Weighted cluster bounds for the extended Hubbard model of poly(isothianaphthene-1,3-diyl oxide)

An infinite chain of C8H4OS units is modelled by one π orbital on each of the sites A, B, C, D, F, G, L, M (carbon); E (sulfur); O (two-coordinate oxygen). Each cell's bonds, with the far end's cell offset in brackets, are of seven types:
  α: A–B, C–D, with t = 2.6
  β: F–G, L–M, with t = 2.6
  γ: B–C, with t = 2.2
  δ: B–F, C–M, with t = 2.2
  ζ: G–L, with t = 2.2
  θ: D–O, O–A(1), with t = 1.8
  ι: A–E, D–E, with t = 1.7
Coordination numbers are 3 for A, B, C and D, and 2 for E, F, G, L, M and O.

  H = Σ_bonds [−t T_ij + V q_i q_j] + Σ_sites [(U/2) q_i² + ε q_i],

with T_ij = Σ_σ (c†_iσ c_jσ + h.c.) and q_i = n_i − Z_i. Here V = 3 and U = 10; ε = 0, Z = 1 on A, B, C, D, F, G, L and M; ε = 0, Z = 2 on E; ε = −2, Z = 2 on O. Energies are in eV. There are n = 6/5 electrons per site, or 12 per cell, and e is the ground-state energy per site. How well do clusters of 2 to 7 sites bound e from below?

Bounds are rounded outwards (lower ones down, upper ones up), and levels are rounded down unless marked “about”. Unless stated otherwise, gaps and percentages come from the printed numbers.

Single bonds. Sharing each site's terms equally among its bonds writes H − μ Σ q_i, with μ = 7, as a sum of two-site operators h.
  α, 2 per cell (1 = A, 2 = B): h = −2.6 T_12 + 3 q_1 q_2 + (5/3)(q_1² + q_2²) − (7/3)(q_1 + q_2). Its lowest level, with two electrons, is −5.0361.
  β, 2 per cell (1 = F, 2 = G): h = −2.6 T_12 + 3 q_1 q_2 + 2.5(q_1² + q_2²) − 3.5(q_1 + q_2). Its lowest level, with two electrons, is 1 − 0.2√701 ≥ −4.2953.
  γ, 1 per cell (1 = B, 2 = C): h = −2.2 T_12 + 3 q_1 q_2 + (5/3)(q_1² + q_2²) − (7/3)(q_1 + q_2). Its lowest level, with two electrons, is −4.2365.
  δ, 2 per cell (1 = B, 2 = F): h = −2.2 T_12 + 3 q_1 q_2 + (5/3) q_1² + 2.5 q_2² − (7/3) q_1 − 3.5 q_2. Its lowest level, with two electrons, is −3.9722.
  ζ, 1 per cell (1 = G, 2 = L): h = −2.2 T_12 + 3 q_1 q_2 + 2.5(q_1² + q_2²) − 3.5(q_1 + q_2). Its lowest level, with two electrons, is 1 − 0.2√509 ≥ −3.5123.
  θ, 2 per cell (1 = D, 2 = O): h = −1.8 T_12 + 3 q_1 q_2 + (5/3) q_1² + 2.5 q_2² − (7/3) q_1 − 4.5 q_2. Its lowest level, with three electrons, is 5/3 − (1/15)√1354 ≥ −0.7865.
  ι, 2 per cell (1 = A, 2 = E): h = −1.7 T_12 + 3 q_1 q_2 + (5/3) q_1² + 2.5 q_2² − (7/3) q_1 − 3.5 q_2. Its lowest level, with three electrons, is −0.8952.
A cell has ⟨Σ q_i⟩ = 0, so e ≥ [2 × (−5.0361) + 2 × (−4.2953) − 4.2365 + 2 × (−3.9722) − 3.5123 + 2 × (−0.7865) + 2 × (−0.8952)]/10 ≥ −3.7720.

Upper bounds come from trial states. Uncorrelated sites, filled at random so as to minimize just the on-site terms, have energy 0. A Hartree–Fock state (local spins up to 0.34, hardly any net spin) gives e ≤ −1.2889. Matrix-product states of bond dimension 16, 40 and 100 give e ≤ −1.4640, −1.5084 and −1.5239. A gap is the distance from a lower bound to −1.5239, relative to the energy 1.5239 gained over the uncorrelated sites.

Anderson's clusters. Averaging a ground state over the lattice's symmetries keeps its energy and gives equivalent terms equal means. The equivalent sites are A ~ D, B ~ C, F ~ M and G ~ L. So if a cluster operator h has the same total coefficient, for each type of term, as one cell of H − μ Σ q_i, then 10e = ⟨h⟩, which is at least the lowest level λ of h over all sectors of particle number and Sᶻ. Each bound has its own best μ, and a cluster's means refer to a mixture of the lowest states of h with the right density. Several clusters (I, II, …) may share h, and then their λ add. In equal sharing, each of them counts once for every symmetric copy that it has per cell. The table gives the lower bound on e when each total is shared equally, and when the shares are optimized. Sites are named by position, so B1 is site B of cell 1.
row | sites | shape | bonds | largest sector | equal weights | optimized | gap | seconds
(a) | B0 F0 G0; A0 B0 C0; D0 E0 O0; F0 G0 L0 | path; path; path; path | 1β 1δ; 1α 1γ; 1θ 1ι; 1β 1ζ | 9 | −2.5746 | −2.2465 | 47% | 0.2
(b) | F0 G0 L0; D0 E0 O0; A0 B0 F0; B0 C0 F0 | path; path; path; path | 1β 1ζ; 1θ 1ι; 1α 1δ; 1γ 1δ | 9 | −2.6796 | −2.3390 | 53% | 0.2
(c) | A0 B0 C0 F0; C0 D0 E0 O0; B0 F0 G0 L0 | star; star; path | 1α 1γ 1δ; 1α 1θ 1ι; 1β 1δ 1ζ | 36 | −2.1783 | −1.8339 | 20% | 0.3
(d) | A0 B0 C0 F0 G0; C0 D0 E0 O0 A1; B0 F0 G0 L0 M0 | tree; tree; path | 1α 1β 1γ 1δ; 1α 2θ 1ι; 2β 1δ 1ζ | 100 | −2.1339 | −1.7209 | 13% | 0.7
(e) | B0 C0 D0 E0 M0 O0; B0 C0 F0 G0 L0 M0; A0 C0 D0 E0 O0 A1 | tree; 6-ring; tree | 1α 1γ 1δ 1θ 1ι; 2β 1γ 2δ 1ζ; 1α 2θ 2ι | 400 | −2.0853 | −1.6155 | 6.0% | 2
(f) | B0 C0 D0 E0 L0 M0 O0; C0 D0 G0 L0 M0 O0 A1; A0 B0 C0 D0 E0 F0 G0 | tree; path; 5-ring, two dangling sites | 1α 1β 1γ 1δ 1θ 1ι; 1α 1β 1δ 1ζ 2θ; 2α 1β 1γ 1δ 2ι | 1225 | −1.9783 | −1.6624 | 9.1% | 12
(g) | B0 C0 D0 E0 L0 M0 O0; C0 D0 G0 L0 M0 O0 A1; A0 B0 C0 D0 E0 F0 M0 | tree; path; 5-ring, two dangling sites | 1α 1β 1γ 1δ 1θ 1ι; 1α 1β 1δ 1ζ 2θ; 2α 1γ 2δ 2ι | 1225 | −1.9940 | −1.6623 | 9.1% | 7
Optimized, (c) with 4 sites beats every equal-weight row.

Number the sites as listed, from 1. Row (a) has bonds β 23, δ 12 in I, α 12, γ 23 in II, θ 13, ι 12 in III and β 12, ζ 23 in IV. In its certificate, at μ = 1.45, h is the sum over rows of the coefficient times the average of the operators.
operators | equal share | mean at equal shares (uncertified) | optimized coefficient, rounded
T_ij on β bonds, total −5.2:
  I: T_23 | 1/2 | 0.64 | −3.46
  IV: T_12 | 1/2 | 1.30 | −1.74
q_i² on A and D, total 10:
  II: q_1² | 1/2 | 0.43 | 5.5
  III: q_1² | 1/2 | 0.28 | 4.5
q_i² on B and C, total 10:
  I: q_1² | 1/3 | 0.42 | 2
  II: q_2² | 1/3 | 0.45 | 7.93
  II: q_3² | 1/3 | 0.05 | 0.07
q_i² on F and M, total 10:
  I: q_2² | 1/2 | 0.44 | 10.1
  IV: q_1² | 1/2 | 0.20 | −0.1
q_i² on G and L, total 10:
  I: q_3² | 1/3 | 0.08 | 0.78
  IV: q_2² | 1/3 | 0.35 | 7.57
  IV: q_3² | 1/3 | 0.20 | 1.65
q_i q_j on β bonds, total 6:
  I: q_2 q_3 | 1/2 | −0.05 | 3.81
  IV: q_1 q_2 | 1/2 | −0.17 | 2.19
q_i on A and D, total −2.9:
  II: q_1 | 1/2 | 0.02 | −2.77
  III: q_1 | 1/2 | 0.27 | −0.13
q_i on B and C, total −2.9:
  I: q_1 | 1/3 | −0.02 | −0.85
  II: q_2 | 1/3 | −0.02 | −2.31
  II: q_3 | 1/3 | −0.002 | 0.26
q_i on F and M, total −2.9:
  I: q_2 | 1/2 | 0.02 | −2.86
  IV: q_1 | 1/2 | 0.01 | −0.04
q_i on G and L, total −2.9:
  I: q_3 | 1/3 | −0.001 | −0.55
  IV: q_2 | 1/3 | −0.01 | −1.75
  IV: q_3 | 1/3 | −0.003 | −0.6
The terms that leave no choice add −4.4 T_12 + 6 q_1 q_2 on I; −5.2 T_12 − 2.2 T_23 + 6 q_1 q_2 + 3 q_2 q_3 on II; −3.6 T_13 − 3.4 T_12 + 5 q_2² + 5 q_3² + 6 q_1 q_3 + 6 q_1 q_2 − 3.45 q_3 − 1.45 q_2 on III; −2.2 T_23 + 3 q_2 q_3 on IV.
With 0, 1, 2, … electrons the lowest levels are about 26.95, 2.34, −7.77, −8.218, −8.212, −0.98, 18.43 on I; 27.32, 4.63, −8.115, −8.114, −8.117, −0.22, 17.68 on II; 78.43, 46.75, 22.15, 7.24, −2.846, −2.848, 4.37 on III; 16.70, 1.47, −3.286, −3.286, −3.281, −0.01, 11.92 on IV. The proved minima give e ≥ [−8.2185 − 8.1168 − 2.8481 − 3.2863]/10 ≥ −2.2470. A separate certificate, not shown, has less rounded coefficients, and its own minima over all particle numbers give −2.2465. Equal weights let ⟨T_12⟩ in IV exceed ⟨T_23⟩ in I by 0.66, and the optimum brings both to about 1.08.

Reweighting (a) gains 0.3281, or 31% of its gap at equal weights. By the unrounded bounds of separate runs, reweighting only q_i² gives 75% of that gain, only q_i gives 14%, only T_ij gives 7% and only q_i q_j gives 6%. Reweighting all but q_i² gives 22%, all but q_i gives 84%, all but T_ij gives 96% and all but q_i q_j gives over 99%.

The gap 0.7226 of (a) splits among the terms of H by the difference of their uncertified means:
term | coefficient per site | mean in the bound | in the best trial state | part of the gap
T_ij on α bonds | −0.52 | 1.7605 | 1.4006 | 0.187
T_ij on β bonds | −0.52 | 1.0803 | 1.4983 | −0.217
T_ij on δ bonds | −0.44 | 1.5799 | 0.6620 | 0.404
T_ij on ζ bonds | −0.22 | 1.3898 | 0.6954 | 0.153
T_ij on θ bonds | −0.36 | 0.7960 | 0.3422 | 0.163
T_ij on ι bonds | −0.34 | 0.9351 | 0.5479 | 0.132
q_i² on A and D | 1 | 0.3520 | 0.2777 | −0.074
q_i² on B and C | 1 | 0.3662 | 0.3213 | −0.045
q_i² on E | 0.5 | 0.2594 | 0.1349 | −0.062
q_i² on F and M | 1 | 0.3805 | 0.2732 | −0.107
q_i² on O | 0.5 | 0.1844 | 0.0631 | −0.061
q_i q_j on α bonds | 0.6 | −0.3032 | −0.1784 | 0.075
q_i q_j on β bonds | 0.6 | −0.1331 | −0.1974 | −0.039
q_i q_j on δ bonds | 0.6 | −0.2602 | −0.0733 | 0.112
q_i q_j on ζ bonds | 0.3 | −0.1688 | −0.0743 | 0.028
q_i q_j on θ bonds | 0.6 | −0.1128 | −0.0266 | 0.052
q_i q_j on ι bonds | 0.6 | −0.1479 | −0.0569 | 0.055
q_i on O | −0.2 | −0.1775 | −0.0623 | −0.023
Three smaller terms, not listed, make up −0.010.

Result: −1.6155 ≤ e ≤ −1.5239 eV, a gap of 6.0%. The lower bound comes from row (e), by a separate certificate that is not shown. The best mean-field energy found, −1.2889, is too high by 0.2350 to 0.3266.